Resonant atoms and molecules on the two-leg ladder at filling 1

Each site of the infinite two-leg ladder holds any number of atoms a and molecules b, with n = n_a + 2n_b. A site has 2 leg bonds and 1 rung bond.
H = −Σ_leg K_ij − Σ_rung K_ij + Σ u_i, with K_ij = a_i†a_j + ½b_i†b_j + h.c. and u = (3/2)n(n − 1) + (3/2)n_b − ¾(b†a² + h.c.).
Bound e, the lowest energy per site at mean density ⟨n⟩ = 1.

Bounds and percentage ranges are rounded outwards (lower ends down, upper ends up), and the tail's coefficients down. Gaps and other percentages come from the printed numbers.

Anderson's bound writes H as a sum of overlapping cluster Hamiltonians h, each at least its lowest level. A chemical potential handles the density: replacing u by v = u + 0.4n shifts e by 0.4. Each h conserves N = Σ n, so small N can be diagonalized (levels at or near the minimum are rounded down, to certified floors). For the tail of large N, h is bounded by a sum of one-site floors, since ±K_ij ≤ n_i + n_j, and b†a² + h.c. ≤ 4n_b + ¼n_a(n_a − 1) gives u ≥ −(33/16)n + (21/16)n².
A leg bond has h = −K₁₂ + (1/3)(v₁ + v₂). On |b, 0⟩, |a, a⟩, |a², 0⟩ (symmetrized) it is [19/15, 0, −¼√2; 0, 4/15, −2; −¼√2, −2, 19/15]. For N = 0…6 the lowest levels are 0, −0.867, −1.3134, −1.31, −0.851, 0.071, 1.46. For whole n the floor is 0.4375n² − (373/240)n ≥ 2n − 433/60 on each end, so h ≥ 2N − 433/30, which is at least −0.4334 from N = 7 on.
A rung bond has the same h as a leg bond.
So e ≥ −0.4 − 1.3134 + 1/2 × (−1.3134) ≥ −2.371.

For the star of bonds around a site, let h be 0.6u + 0.37n at the centre, plus the mean of 0.27u + 0.51n − K over its 2 leg neighbours, plus 0.13u + 0.25n − 0.5K for its rung neighbour. For N = 0…7 the lowest levels are 0, −0.556, −0.854, −0.994, −1.0002, −0.879, −0.633, −0.266, and none is below 0.222 from there to N = 11. For whole n the floor is 0.7875n² − 2.3675n ≥ 0.7n − 2.985 on the centre, 0.17718n² − 0.52344n ≥ 0.7n − 2.0757 on each of 2 tips and 0.17062n² − 0.51813n ≥ 0.7n − 2.1426 on one tip, so h ≥ 0.7N − 9.279, which is at least −0.879 from N = 12 on. The stars add up to H with u replaced by u + 1.13n, so e ≥ −1.13 − 1.0002 ≥ −2.131.

Trial states bound e from above. The best Gutzwiller product of one-site states that was found has probabilities P(0), P(1), … ≈ 0.267, 0.498, 0.204, 0.029, 0.002, <0.001, … with |⟨a⟩| = 0.96 and |⟨b⟩| = 0.06. From its unrounded amplitudes, on-site energy 0.831 and hopping −2.754 give e ≤ −1.923. Products of clusters of 2 sites, holding all the rung bonds, give −1.939. Matrix-product states of bond dimension 2, 4, 8 and 12 give −1.982, −2.002, −2.005 and −2.006.

In the table, a cluster's bonds first have equal weights within a class, each with its share of its ends. Then each u, n and bond gets its own weight. The chemical potential is optimized for every entry. Sectors up to the listed N (lower for a row's smaller clusters) are certified one by one, on symmetric states, which hold the lowest level by Perron–Frobenius. Gaps from the reweighted bounds to −2.006 are relative to T = 2.77, the size of the hopping energy in the matrix-product state.
clusters | sites | N ≤ | states in the largest sector | e ≥ (equal) | e ≥ (reweighted) | gap | seconds
bonds | 2, 2 | 18 | 195 | −2.371 | −2.371 | 13% | 0.3
pairs of adjacent bonds of one class + rung bonds | 3, 2 | 11 | 458 | −2.265 | −2.254 | 9.0% | 0.3
stars | 4 | 14 | 7656 | −2.135 | −2.130 | 4.5% | 1
4-rings | 4 | 14 | 3660 | −2.150 | −2.150 | 5.2% | 0.3

Once averaged over the lattice's symmetries, a state has the same ⟨n⟩, ⟨u⟩ and ⟨K⟩ throughout each class, and reweighting exploits that. The optimum of the equally weighted stars has these uncertified averages:
part | averages | its best share of the class's u or K
α: 1 site of degree 3 | ⟨n⟩ = 1.00, ⟨u⟩ = 0.734 | 0.60
β: 2 sites of degree 1 | ⟨n⟩ = 1.00, ⟨u⟩ = 0.651 | 0.27
γ: 1 site of degree 1 | ⟨n⟩ = 1.00, ⟨u⟩ = 0.651 | 0.13
2 leg bonds α–β | ⟨K⟩ = 1.88 | 1.00
1 rung bond α–γ | ⟨K⟩ = 1.88 | 1.00
After reweighting, ⟨u⟩ = 0.698 on sites, ⟨K⟩ = 1.89 on leg bonds and ⟨K⟩ = 1.89 on rung bonds. Leaving the weights of n or of u unoptimized gives −2.131 or −2.135. With all weights free, also making equivalent sites agree on every P(n) up to n = 4 adds nothing visible. At the reweighted optimum (−2.130) the 4-site cluster has N = 4, and P(n) ≈ 0.238, 0.542, 0.203, 0.017, <0.001, … on a site of degree 3, against 0.252, 0.521, 0.203, 0.023, 0.001, <0.001, … in the matrix-product state. Thus −2.130 ≤ e ≤ −2.006, and the Gutzwiller bound is too high by 2.9% to 7.5% of T.

With the hopping scaled by s, using reweighted stars:
s | e ≥ | Gutzwiller e ≤
1/4 | −0.210 | −0.091
1/2 | −0.771 | −0.612
3/4 | −1.433 | −1.247
5/4 | −2.844 | −2.620
3/2 | −3.567 | −3.330
2 | −5.030 | −4.773
As e is concave in s, the true hopping energy at s = 1 is at least (−5.03 + 2.006)/1 = −3.024 and at most (−2.006 + 0.771)/0.5 = −2.47.